Moment hierarchy for the mixed-spin (1/2, 3/2) Heisenberg model on the bilayer Union Jack lattice, J = (1, 0.5, 0.3, 1)

Spins 1/2 (A sites) and 3/2 (B sites) sit on the infinite bilayer Union Jack lattice. Its 2D cell has four sites (A1, A2, B1, B2), and A1(1,0) is A1 shifted by (1,0) cells. Each cell's 14 bonds form four symmetry classes:
class 1, J₁ = 1: A1–A1(1,0), A1–A1(0,1), A2–A2(1,0), A2–A2(0,1) (in a layer, making separate nets)
class 2, J₂ = 0.5: A1–B1, A1–B1(−1,0), A1–B1(0,−1), A1–B1(−1,−1), A2–B2, A2–B2(−1,0), A2–B2(0,−1), A2–B2(−1,−1) (in a layer, making separate nets)
class 3, J₃ = 0.3: A1–A2 (rungs, making dimers)
class 4, J₄ = 1: B1–B2 (rungs, making dimers)
H = Σ J Sᵢ·Sⱼ counts each bond once, with ħ = 1. Bound the ground-state energy per site, e.

Bounds and proved ranges are rounded outwards (lower ends down, upper ends up), and a tiny safety margin can shift even round values. Gaps and percentages come from the printed numbers.

Let c₁, c₂, c₃, c₄ be the means of ⟨S·S⟩ over each class. Then e = c₁ + c₂ + 0.075 c₃ + 0.25 c₄. Adding angular momenta shows c₃ ≥ −3/4 on a bond, c₄ ≥ −15/4 on a bond and 4c₁ + 4c₂ ≥ −7/2 on a square pyramid (B1, A1, A1(1,1), A1(1,0), A1(0,1)). Multiplying by 0.075, 0.25 and 0.25 and summing gives e ≥ −1.8688.

Any state bounds e from above. These repeat a unit along the given cell vectors, perhaps with commuting or disjoint gates on top, so that interval arithmetic can evaluate them on the infinite lattice.
optimized unit | repeated by | e ≤
eight unentangled spins | (1,1) (1,−1) | −1.1125 + 10⁻⁶
eight spins with 28 commuting gates exp(−iθSᶻSᶻ), one a bond, in local axes | (1,1) (1,−1) | −1.3245
one 8-site cluster | (1,1) (1,−1) | −1.3331
one 8-site cluster joined by two 3-site gates | (1,1) (1,−1) | −1.3561

The matrix ⟨P†Q⟩ over any list of operators is positive semidefinite in every state. A ground state averaged over symmetries keeps its energy, so entries can be equated under translations and 16 point operations, and many vanish or coincide by spin symmetries and time reversal. Optimizing over the remaining entries, or moments, is a semidefinite program, whose dual certificate is verified in interval arithmetic. Lists are centred on A1 and B1, with 1 included, and reach is the sum of an operator's sites' distances from the centre, in bonds. For example, with A1, A1(1,0), B1 as sites 0 to 2, the matrix's real part, summed over components, includes
P \ Q | S₀ | S₁ | S₂ | iS₀×S₁ | iS₀×S₂
S₀ | 3/4 | c₁ | c₂ | −c₁ | −c₂
S₁ | c₁ | 3/4 | c₂ | c₁ | 0
S₂ | c₂ | c₂ | 15/4 | 0 | c₂
iS₀×S₁ | −c₁ | c₁ | 0 | 3/8 − (1/2)c₁ | (1/2)c₂
iS₀×S₂ | −c₂ | 0 | c₂ | (1/2)c₂ | 15/8 − (1/2)c₂

rung | operators added (how many at each centre) | moments | e ≥ | relative gap to −1.3561 | uncertified c₁, c₂, c₃, c₄ | seconds
1 | Sᵢ to reach 1 (10+6) | 11 | −2.2126 | 63% | −0.28, −0.94, −0.75, −3.75 | <0.1
2 | Sᵢ to reach 2 (34+26) | 36 | −2.2126 | 63% | −0.28, −0.94, −0.75, −3.75 | <0.1
3 | Sᵢ·Sⱼ on bonds to reach 4 (81+61) | 203 | −1.8588 | 37% | −0.10, −0.79, −0.40, −3.75 | 0.2
4 | Sᵢ×Sⱼ on bonds to reach 3 (57+37) | 412 | −1.4929 | 10% | −0.14, −0.49, −0.24, −3.38 | 0.4
5 | rank-2 SᵢSⱼ on bonds to reach 3 (57+37) | 412 | −1.4929 | 10% | −0.14, −0.49, −0.24, −3.38 | 0.6
6 | products of spins two steps apart to reach 2 (156+78) | 1300 | −1.4645 | 8.0% | −0.14, −0.47, −0.27, −3.37 | 2
7 | three-spin products to reach 2 (144+40) | 1310 | −1.4583 | 7.5% | −0.13, −0.46, −0.26, −3.37 | 3
8 | Sᵢ to reach 4 (130+122); three-spin products to reach 3 (336+168) | 4225 | −1.4459 | 6.6% | −0.13, −0.45, −0.26, −3.37 | 48
Rank 2 is the symmetric traceless part of the tensor product, and pairs two steps apart get all three products. Three-spin products live on connected triples, as Sᵢ(Sⱼ·Sₖ) and Sᵢ·(Sⱼ×Sₖ). The levels of a two-arm star require c₂ + c₄ ≥ −4.5, but rungs 1, 2 and 3 have −4.69, −4.69 and −4.54. Rung 4 has −3.87.

Starting from rung 7's −1.4583, each group of operators is either dropped or extended by one shell, and the extensions' gains were used to choose rung 8:
operators | e ≥ if dropped | next reach (how many) | moments | e ≥ if extended
Sᵢ | −1.4955 | 3 (74+66) | 1694 | −1.4528
Sᵢ·Sⱼ on bonds | −1.4652 | 5 (161+133) | 1797 | −1.4566
Sᵢ×Sⱼ on bonds | −1.4821 | 4 (81+61) | 1620 | −1.4576
rank-2 SᵢSⱼ on bonds | −1.4583 | 4 (81+61) | 1620 | −1.4583
products of spins two steps apart | −1.4776 | 3 (324+198) | 2487 | −1.4548
three-spin products | −1.4645 | 3 (336+168) | 2387 | −1.4507
Dropping Sᵢ costs most, 0.0372 or 36% of that rung's gap. Of the extensions that were run, that of three-spin products gains most, 0.0076 or 7.4% of that rung's gap. Adding Sᵢ·Sⱼ on bonds gained 0.3538 at first, but only 0.0069 of that is lost by dropping them now.

Rung 8 raises the −1.8688 worked out above to −1.4459, with a separate certificate that isn't printed. So −1.4459 ≤ e ≤ −1.3561, which is 0.2436 to 0.3334 below the unentangled state's −1.1125. Minimizing and maximizing a mean under rung 7 and e ≤ −1.3561 bounds it too.
symmetry-averaged mean | rung 8, uncertified | best trial state | proved range
c₁ | −0.131 | −0.044 | −0.347 to 0.240
c₂ | −0.453 | −0.471 | −0.839 to −0.065
c₃ | −0.263 | −0.284 | not run
c₄ | −3.369 | −3.277 | −3.733 to −2.674
S·S on A1–B2 (2 steps) | 0.377 | not run | 0.057 to 0.707
S·S on A1–A2(1,0) (2 steps) | 0.060 | not run | −0.335 to 0.236
S·S on A1–A2(1,1) (3 steps) | −0.199 | not run | ≥ −0.406
S·S on A1–B2(1,0) (3 steps) | 0.207 | not run | not run
S·S on A1–B2(1,1) (4 steps) | 0.276 | not run | not run

At other values of J₃, rung 7 and a state with commuting gates, its repeating unit and angles chosen afresh for each row, give these bounds, beside the rung's uncertified means:
J₃ | e ≥ | e ≤ | relative gap | c₁ | c₂ | c₃ | c₄ | S·S on A1–B2
−0.3 | −1.4444 | −1.3091 | 10% | −0.17 | −0.43 | 0.06 | −3.39 | 0.35
−0.1 | −1.4426 | −1.3074 | 10% | −0.15 | −0.45 | −0.001 | −3.37 | 0.37
0.1 | −1.4472 | −1.3125 | 10% | −0.14 | −0.46 | −0.18 | −3.37 | 0.38
0.5 | −1.4723 | −1.3375 | 10% | −0.13 | −0.46 | −0.30 | −3.38 | 0.39
0.7 | −1.4882 | −1.3517 | 10% | −0.12 | −0.47 | −0.34 | −3.38 | 0.39
1.1 | −1.5248 | −1.3837 | 10% | −0.10 | −0.47 | −0.40 | −3.40 | 0.40